Is there a gap in a qubit chain with the move 0011 ↔ 0101 ↔ 0110?

Each site of an infinite chain has the states |0⟩, |1⟩, and H = Σhᵢ, where hᵢ acts on 4 consecutive sites as P₁, the projector on
P₁: 3|0011⟩ − 2|0101⟩ − |0110⟩
Bound Δ, the infimum of the positive spectrum over all finite defects and domain walls between zero-energy states.

All bounds are rounded outwards (lower ones down, upper ones up). The percentage width comes from the printed bounds, as does the percentage after “at least”, which is rounded down.

The moves conserve the count N(1). Up to period 3, the repeating patterns on which no term acts are 0, 1 and 001.

Upper bounds. H maps a finite defect in such patterns only to other shapes and positions of it, and any positive level among these is at least Δ (z is the Bloch phase per step, tried at ±1). A search of hundreds of defects for low levels gave these examples:
- …111 00 111…, …111 010 111… and …111 0110 111… form a closed class, which stays in place. On it 14H = [[9,−6,−3], [−6,4,2], [−3,2,1]]. Here there are 2 zero modes, and the next level is 1.
- …000 11 000… and …000 101 000… form a closed class, which travels in steps of 1. On it 14H = [[10−3z−3z⁻¹,−6+2z⁻¹], [−6+2z,4]]. At z = 1 there is 1 zero mode, and the next level is 4/7.
- …001001 100100… reaches more than 1000 shapes. Keeping 3, 10, 40, 200, 1000 of them, always adding the narrowest neighbour (widths up to 3, 6, 7, 10, 13), and minimizing ⟨H²⟩/⟨H⟩, which ignores zero modes, gives Δ ≤ 0.480, 0.433, 0.427, 0.419, 0.414, the last at z = −1.

On 5 sites, h₁+h₂ splits the strings on which it acts into connected classes:
00011 00101 00110 01010 01100: [[9,−6,−3,0,0], [−6,4,2,0,0], [−3,2,10,−6,−3], [0,0,−6,4,2], [0,0,−3,2,1]]/14, eigenvalues 0 (×3), 11/14, 17/14
00111 01011 01101 (and 1 more with this spectrum): [[9,−6,−3], [−6,4,2], [−3,2,1]]/14, eigenvalues 0 (×2), 1

On 7 sites, h₁+h₂+h₃+h₄ has these classes:
the 9 strings connected to 0000011: characteristic polynomial x⁵(196x² − 350x + 145)(196x² − 434x + 229), eigenvalues 0 (×5), (25 − 3√5)/28, (31 − 3√5)/28, (25 + 3√5)/28, (31 + 3√5)/28
the 19 strings connected to 0000111: eigenvalues 0 (×10), 0.553, 0.597, 0.843, 1 (×3), …
the 12 strings connected to 0001111: eigenvalues 0 (×6), 0.581, 0.792, 0.975, 1.03, …
0011111 0101111 0110111 (and 3 more with this spectrum): [[9,−6,−3], [−6,4,2], [−3,2,1]]/14, eigenvalues 0 (×2), 1
1000011 1000101 1000110 1001010 1001100 1010100 1011000: [[9,−6,−3,0,0,0,0], [−6,4,2,0,0,0,0], [−3,2,10,−6,−3,0,0], [0,0,−6,4,2,0,0], [0,0,−3,2,10,−6,−3], [0,0,0,0,−6,4,2], [0,0,0,0,−3,2,1]]/14, characteristic polynomial x⁴(x − 1)(98x² − 196x + 89), eigenvalues 0 (×4), (14 − 3√2)/14, 1, (14 + 3√2)/14
the 9 strings connected to 1000111: characteristic polynomial x⁵(9604x⁴ − 38416x³ + 56203x² − 35574x + 8192), eigenvalues 0 (×5), 0.624, 0.919, 1.08, 1.38
1100011 1100101 1100110 1101010 1101100: [[9,−6,−3,0,0], [−6,4,2,0,0], [−3,2,10,−6,−3], [0,0,−6,4,2], [0,0,−3,2,1]]/14, eigenvalues 0 (×3), 11/14, 17/14

A short certificate, checked exactly, is M = 0.1{h₁,h₂} + 0.19{h₂,h₃} + 0.71{h₃,h₄} + 0.32{h₁,h₃} + 0.68{h₂,h₄} + {h₁,h₄} + 0.24h₁ + 0.15h₂ + 0.12h₃ + 0.35h₄ ≥ 0, with h² = h. The anticommutators have total weight 1 at each distance up to 3, as in H², and farther terms commute and have products ≥ 0. So the translates of M add up to at most H² − 0.14H, and Δ ≥ 0.14.

Lower bounds. Let εₘ be the least nonzero level of m consecutive terms with open ends. Terms more than 3 apart commute, so their products are ≥ 0, and ‖h‖ ≤ 1. Squaring the block and adding its translates, as Knabe did, then gives Δ ≥ (mεₘ − 3²)/(m − 3), which no length below makes positive. More flexibly, a semidefinite program makes Σᵢⱼhᵢhⱼ/(m − |i − j|) − γΣhᵢ/m + Y⊗1 − 1⊗Y ≥ 0 on the block, where Y acts on the excited states of m − 1 terms, within each class of strings that they connect. Over all translates Y cancels and only distant products are missing, so H² ≥ γH and Δ ≥ γ.
m | largest matrix | εₘ ≥ | in the class of | unknowns in Y | γ | seconds
4 | 19 | 0.5525 | 0000111 | 22 | 0.256 | 0.09
5 | 33 | 0.5033 | 00001111 | 99 | 0.290 | 0.2
6 | 65 | 0.4760 | 000001111 | 427 | 0.310 | 0.4
7 | 120 | 0.4559 | 0000011111 | 1831 | 0.324 | 3
8 | 228 | 0.4379 | 00000111111 | 7830 | 0.330 | 109

What mattered at m = 7. Each version of that inequality is limited by a worst block state (uncertified), whose products at distance 0, 1, … add up to about the best γ, in units of its energy. With Y = 0 it has 24, 2, 12, 37, 4, 13, 8% of its energy on successive terms, whereas Y forces equal shares.
version | products by distance | γ
Y = 0 | 1.000, −0.100, −0.269, −0.422, 0.0002, ≈0, 0.001 | 0.209
no products beyond distance 3 | 1.000, −0.104, −0.397, −0.199 | 0.300
full | 1.000, −0.111, −0.301, −0.267, 0.001, 0.001, 0.001 | 0.324

So 0.330 ≤ Δ ≤ 0.414, a width of 20% of the upper bound. The level ε₈ exceeds Δ by at least 5.7%.